Ising model on the strained honeycomb lattice, with J₁, J₂, J₃, J₄ and J₄′

The infinite strained honeycomb lattice has sites (0,0), (0,2), repeated with periods (1,3) and (−1,3), with metric R² = 4x² + y². Each site has a spin σ = ±1, and H = Σ J σᵢσⱼ, counting each pair once, with couplings labelled by symmetry class.

class | R² | example | pairs per site
1 | 4 | (0,0) to (0,2) | 1/2
2 | 5 | (1,−1) to (0,0) | 1
3 | 13 | (0,0) to (1,3) | 2
4 | 16 | (0,0) to (2,0) | 1
4′ | 16 | (0,−4) to (0,0) | 1/2

Bound the ground-state energy per site, E₀, for (J₁, J₂, J₃, J₄, J₄′) = (6, 1, 1, 4, 1), (−4, 1, −1, 1, 1), (4, −1, 1, 1, −4), (8, 3, 2, −2, −3) and (−4, −1, 1, 1, −1).

With spatial averages C = ⟨σᵢσⱼ⟩, the energy per site is E = (1/2)J₁C₁ + J₂C₂ + 2J₃C₃ + J₄C₄ + (1/2)J₄′C₄′. An inequality that holds in every state of a small cluster can be averaged over all the cluster's symmetry images. That makes it a linear constraint on these moments in any configuration, periodic or not. Below, a, b, c, … are the values on a cluster's sites, in order, and brackets give the classes of their pairs. Each step adds a constraint that the last optimum violates, and minimizes E again. The steps were picked from a wider search, with the final certificate known.

For (6, 1, 1, 4, 1), E = 3C₁ + C₂ + 2C₃ + 4C₄ + (1/2)C₄′. Term by term, E ≥ −21/2 at the moments (C₁, C₂, C₃, C₄, C₄′) = (−1, −1, −1, −1, −1).
On the triangle a (1,−1), b (0,0), c (0,2) [bc in class 1; ab in 2; ac in 3], ⟨(a+b+c)²⟩ = 3 + 2C₁ + 2C₂ + 2C₃ ≥ 1, as the sum is odd, so L₁ = 1 + C₁ + C₂ + C₃ ≥ 0. It was −2 at the last optimum; now linear programming gives E ≥ −17/2 at (−1, 1, −1, −1, −1).
On the triangle a (1,−1), b (0,0), c (2,0) [ab, ac in 2; bc in 4], (b+c−a)² ≥ 1 gives L₂ = 1 − 2C₂ + C₄ ≥ 0. It was −2; now E ≥ −15/2 at (−1, 0, 0, −1, −1).
The certificate is E + 15/2 = 2L₁ + (1/2)L₂ + (1 + C₁) + (7/2)(1 + C₄) + (1/2)(1 + C₄′), in which no term is negative. From above, a search of periodic cells suggests σ = −1 only where 3x + 2y ≡ 0, 1, 3, 10 mod 12 (8-site cell). Per cell 4 of 4, 4 of 8, 8 of 16, 8 of 8 and 4 of 4 pairs are antiparallel, which matches the optimum, so E₀ = −15/2.
Relative to the ordering energy (a uniformly random configuration’s energy minus this one’s), 15/2, the gap went 40%, 13%, 0, and dropping one constraint reopens it to 40% (L₁) or 13% (L₂). For general couplings the multipliers are 2J₃ on L₁, (2J₃ − J₂)/2 on L₂, (J₁ − 4J₃)/2 on (1 + C₁), (J₂ − 2J₃ + 2J₄)/2 on (1 + C₄) and J₄′/2 on (1 + C₄′). Varying J₃ alone, the proof holds for 1/2 ≤ J₃ ≤ 3/2.

For (−4, 1, −1, 1, 1), E = −2C₁ + C₂ − 2C₃ + C₄ + (1/2)C₄′. With L₁ and L₂, E ≥ −13/2 at (1, −1, 1, −1, −1).
On the sites of L₁, (a+b−c)² ≥ 1 gives L₃ = 1 − C₁ + C₂ − C₃ ≥ 0. It was −2; now E ≥ −7/2 at (1, 0, 0, −1, −1).
The certificate is E + 7/2 = (1/2)L₂ + 2L₃ + (1/2)(1 + C₄) + (1/2)(1 + C₄′). Take σ = −1 only where 3x − y ≡ 0, 10 mod 12 (4-site cell). Per cell 0 of 2, 2 of 4, 4 of 8, 4 of 4 and 2 of 2 pairs are antiparallel, which matches the optimum, so E₀ = −7/2.
Relative to the ordering energy, 7/2, the gap went 86%, 0, and dropping one constraint reopens it to 29% (L₂) or 86% (L₃). The simpler choice of σ = +1 everywhere has moments (1, 1, 1, 1, 1), so the certificate's nonzero terms are 1 + C₄ = 2 and 1 + C₄′ = 2, and it lies (1/2)·2 + (1/2)·2 = 2 above the lower bound.

For (4, −1, 1, 1, −4), E = 2C₁ − C₂ + 2C₃ + C₄ − 2C₄′. With L₁ to L₃, E ≥ −6 at (−1, 1, −1, 1, 1).
On (1,−1), (0,0), (1,3) [ab in 2; bc in 3; ac in 4′], (b+c−a)² ≥ 1 gives L₄ = 1 − C₂ + C₃ − C₄′ ≥ 0. It was −2; now E ≥ −5 at (−1, 0, 0, −1, 1).
The certificate is E + 5 = (3/2)L₁ + L₂ + (1/2)L₄ + (1/2)(1 + C₁) + (3/2)(1 − C₄′). Take σ = −1 only where x + y ≡ 0 mod 4 (4-site cell). Per cell 2 of 2, 2 of 4, 4 of 8, 4 of 4 and 0 of 2 pairs are antiparallel, which matches the optimum, so E₀ = −5.
Relative to the ordering energy, 5, the gap went 20%, 0, and dropping one constraint reopens it to 20% (L₁) or 20% (L₄). Dropping just L₂ costs nothing. As C₂ = (1/2)L₁ − (1/2)L₄ − (1/2)(1 + C₁) + (1/2)(1 − C₄′), any configuration within ε of E₀ has −ε ≤ C₂ ≤ (1/3)ε.

For (8, 3, 2, −2, −3), E = 4C₁ + 3C₂ + 4C₃ − 2C₄ − (3/2)C₄′. With L₁ to L₄, E ≥ −15/2 at (−1, 0, 0, 1, 1).
The certificate is E + 15/2 = (7/2)L₁ + (1/2)L₄ + (1/2)(1 + C₁) + 2(1 − C₄) + (1 − C₄′). Take σ = −1 only where y ≡ 0, 1 mod 4 (8-site cell). Per cell 4 of 4, 4 of 8, 8 of 16, 0 of 8 and 0 of 4 pairs are antiparallel, which matches the optimum, so E₀ = −15/2.
Relative to the ordering energy, 15/2, dropping one constraint reopens the gap to 93% (L₁) or 13% (L₄). For general couplings the multipliers are (J₂ + 2J₃)/2 on L₁, (2J₃ − J₂)/2 on L₄, (J₁ − J₂ − 2J₃)/2 on (1 + C₁), −J₄ on (1 − C₄) and (J₂ − 2J₃ − J₄′)/2 on (1 − C₄′). Varying J₄ alone, the proof holds for J₄ ≤ 0. Above 0 the structure is beaten by σ = −1 only where x + y ≡ 0 mod 4 (4-site cell), with moments (−1, 0, 0, −1, 1).

For (−4, −1, 1, 1, −1), E = −2C₁ − C₂ + 2C₃ + C₄ − (1/2)C₄′. With L₁ to L₄, E ≥ −5 at (1, 0, −1, −1, 0).
On the sites of L₁, (a−b+c)² ≥ 1 gives L₅ = 1 − C₁ − C₂ + C₃ ≥ 0. It was −1; now E ≥ −9/2 at (1, −1, −1, −1, 1).
On the sites of L₂, (a+b+c)² ≥ 1 gives L₆ = 1 + 2C₂ + C₄ ≥ 0. It was −2; now E ≥ −7/2 at (1, 0, 0, −1, 1).
The certificate is E + 7/2 = (1/2)L₄ + (3/2)L₅ + (1/2)L₆ + (1/2)(1 − C₁) + (1/2)(1 + C₄). Take σ = −1 only where x ≡ 0, 1 mod 4 (8-site cell). Per cell 0 of 4, 4 of 8, 8 of 16, 8 of 8 and 0 of 4 pairs are antiparallel, which matches the optimum, so E₀ = −7/2.
Relative to the ordering energy, 7/2, the gap went 43%, 29%, 0, and dropping one constraint reopens it to 43% (L₅) or 29% (L₆). Dropping just L₄ costs nothing. As C₃ = L₅ + (1/2)L₆ − (1 − C₁) − (1/2)(1 + C₄), any configuration within ε of E₀ has −2ε ≤ C₃ ≤ ε.

The searches whose results were kept took under 0.01 s, with candidate clusters and inequalities already listed.